Extended Bose–Hubbard model on the stacked triangular lattice at fixed chemical potential: moment bootstrap

Each site of the infinite stacked triangular lattice (triangular layers directly above one another) holds any number of bosons, n = b†b. A site has 6 in-plane bonds and 2 interlayer bonds.
H = −Σ_in-plane (b_i†b_j + h.c.) − 2 Σ_interlayer (b_i†b_j + h.c.) + Σ_in-plane n_i n_j + 2 Σ_interlayer n_i n_j + 6 Σ n_i(n_i − 1) − 7 Σ n_i.
Bound e, the lowest energy per site over all particle numbers.

Bounds and proved ranges are rounded outwards (lower ends down, upper ends up). Gaps come from the rounded bounds.

For a first lower bound, dropping (b_i − b_j)†(b_i − b_j) ≥ 0 and n_i n_j ≥ 0 from every bond leaves 6n(n − 1) − 17n on each site. For n = 0, 1, 2, … this convex function starts 0, −17, −22, −15, 4, so e ≥ −22.

Trial states give the upper bounds −7.81 from a mean-field product with ⟨n⟩ = 0.89 and |⟨b⟩| = 0.90; −7.92 from a product of clusters of 4 sites.

The bootstrap works with the moments of a large periodic lattice's ground state, which stays a ground state when averaged over the space group, complex conjugation and the global phase. Let 1 be a neighbour of site 0 across an in-plane bond and 2 be a neighbour across an interlayer bond, and average over the choices. Then
e = −7⟨n⟩ + 6⟨b†²b²⟩ − 6⟨b₀†b₁⟩ − 4⟨b₀†b₂⟩ + 3⟨n₀n₁⟩ + 2⟨n₀n₂⟩.
Minimizing this under constraints that the ground state obeys gives a lower bound. For any operators O, the matrix ⟨O†O′⟩ is positive (positivity), and ⟨[H, O]⟩ = 0 (stationarity). As no O can lower the energy, the matrix G(O, O′) = ½⟨O†[H, O′] + O′†[H, O]⟩ is positive too (stability). For example,
G(b, b) = 7⟨n⟩ − 12⟨b†²b²⟩ + 6⟨b₀†b₁⟩ + 4⟨b₀†b₂⟩ − 6⟨n₀n₁⟩ − 4⟨n₀n₂⟩
G(b†, b†) = −7 + 27⟨n⟩ + 12⟨b†²b²⟩ − 6⟨b₀†b₁⟩ − 4⟨b₀†b₂⟩ + 6⟨n₀n₁⟩ + 4⟨n₀n₂⟩
G(n, n) = 6⟨b₀†b₁⟩ + 4⟨b₀†b₂⟩
G(b², b²) = 2⟨b†²b²⟩ − 24⟨b†³b³⟩ + 12⟨b₀†²b₀b₁⟩ + 8⟨b₀†²b₀b₂⟩ − 12⟨b₀†²b₁†b₀²b₁⟩ − 8⟨b₀†²b₂†b₀²b₂⟩
G(b†b², b†b²) = −5⟨b†²b²⟩ − 29⟨b†³b³⟩ − 12⟨b†⁴b⁴⟩ + 12⟨b₀†²b₀b₁⟩ + 8⟨b₀†²b₀b₂⟩ − 6⟨b₀†²b₁†b₀²b₁⟩ − 4⟨b₀†²b₂†b₀²b₂⟩ + 6⟨b₀†³b₀²b₁⟩ + 4⟨b₀†³b₀²b₂⟩ − 6⟨b₀†³b₁†b₀³b₁⟩ − 4⟨b₀†³b₂†b₀³b₂⟩
G(b†², b†²) = −4 + 176⟨n⟩ + 142⟨b†²b²⟩ + 24⟨b†³b³⟩ − 24⟨b₀†b₁⟩ − 16⟨b₀†b₂⟩ + 48⟨n₀n₁⟩ + 32⟨n₀n₂⟩ − 12⟨b₀†²b₀b₁⟩ − 8⟨b₀†²b₀b₂⟩ + 12⟨b₀†²b₁†b₀²b₁⟩ + 8⟨b₀†²b₂†b₀²b₂⟩
G(b, b†b²) = −5⟨b†²b²⟩ − 12⟨b†³b³⟩ + 6⟨b₀†²b₀b₁⟩ + 4⟨b₀†²b₀b₂⟩ − 6⟨b₀†²b₁†b₀²b₁⟩ − 4⟨b₀†²b₂†b₀²b₂⟩

The first rung is positivity for the operators 1, b₀², b₀³, and b, b† and n on site 0 and its 8 neighbours. Later rungs add stationarity and stability, which grow with the moments in use, and these groups of operators with their adjoints (not counting any that the first rung has):
hops (16 operators): b_i†b_j, n_j on bonds at site 0
cubics (82 operators): b_i, n_i b_i, n_i b_j, b_i†b_j² on the hops' bonds
pairs (33 operators): b_i², b_i b_j there
quartics (49 operators): b_i†²b_i², b_i†²b_i b_j, n_i n_j there
integers: ⟨O†(n₀ − m)(n₀ − m − 1)O′⟩ is positive, for m = 0…3 and O of degree 2 or less
Each dual certificate is checked in interval arithmetic. Its residual is controlled by a priori bounds ⟨b†ᵏbᵏ⟩ ≤ 2.5, 3.5, 4.1, 5.6, … for k = 1, 2, …, which follow from G(bᵏ, bᵏ) ≥ 0.

Each row keeps the earlier constraints. Where there was a choice, the first column shows the gap that each candidate would leave, and the best was taken. Gaps to −7.92 are relative to the size of the best trial state's hopping energy, which is 8.14.
gap if added | added | moments | largest matrix | e ≥ | gap | seconds (other candidates excluded)
– | first rung | 15 | 10 | −12.03 | 50% | 0.03
– | stationarity and stability | 50 | 10 | −12.03 | 50% | 0.04
hops 12%, cubics 16%, pairs 50%, quartics 50%, integers 50% | hops | 228 | 26 | −8.92 | 12% | 0.2
cubics 8.5%, pairs 9.6%, quartics 8.2%, integers 12% | quartics | 513 | 75 | −8.59 | 8.2% | 0.9
cubics 7.2%, pairs 8.1%, integers 7.9% | cubics | 1605 | 75 | −8.51 | 7.2% | 11
pairs 7.2%, integers 7.2% | pairs | 1606 | 75 | −8.51 | 7.2% | 11
– | integers | 1606 | 75 | −8.50 | 7.1% | 14
The last rung has 58 stationarity equations. Its gap is 10% without hops, 9.6% without stability, 7.7% without quartics, 7.6% without cubics, 7.2% without pairs, 7.2% without stationarity and 7.2% without integers.

Some optimal moments of the first and last rungs follow. They are uncertified, and quantities at an optimum use their unrounded values. Extremizing a moment on the last rung, with the energy held below the best trial state's, proves a range for it. A dash marks a first-rung moment that isn't in e, or a range that wasn't calculated.
moment | first rung | last rung | proved range
⟨n⟩ | 1.05 | 0.92 | 0.80 to 0.99
⟨b†²b²⟩ | 0.05 | 0.43 | 0.27 to 0.54
⟨b₀†b₁⟩ | 1.05 | 0.84 | 0.64 to 0.91
⟨b₀†b₂⟩ | 1.045 | 0.864 | –
⟨n₀n₁⟩ | 1.093 | 0.795 | –
⟨b†³b³⟩ | – | 0.111 | –
At the last optimum, G(b, b†b²)² ≤ G(b, b) G(b†b², b†b²) reads 1.15² ≤ 2.03 × 3.33. The density is strictly between 0 and 1, which excludes a Mott insulator of integer filling. In all, −8.50 ≤ e ≤ −7.92. Fitted to the last rung's moments, the operator A ≈ b₀ + 0.68n₀b₀ + 0.19 Σ_in-plane b_j − 1.02 Σ_interlayer b_j − 0.044n₀ Σ_in-plane b_j + 0.013n₀ Σ_interlayer b_j + 0.066 Σ_in-plane n_j b_j − 0.46 Σ_interlayer n_j b_j has ⟨A†A⟩ = 0.00083 before rounding, against 0.92 for its first term alone, so its square is a nearly tight constraint.

With stationarity, stability, hops, quartics and cubics added, at other chemical potentials:
coefficient of Σ n | e ≥ | trial state's e | ⟨n⟩
−1 | −3.86 | −3.41 | 0.50 to 0.70
−4 | −5.97 | −5.44 | 0.65 to 0.85
−10 | −11.48 | −10.84 | 0.94 to 1.14
−13 | −14.88 | −14.19 | 1.08 to 1.28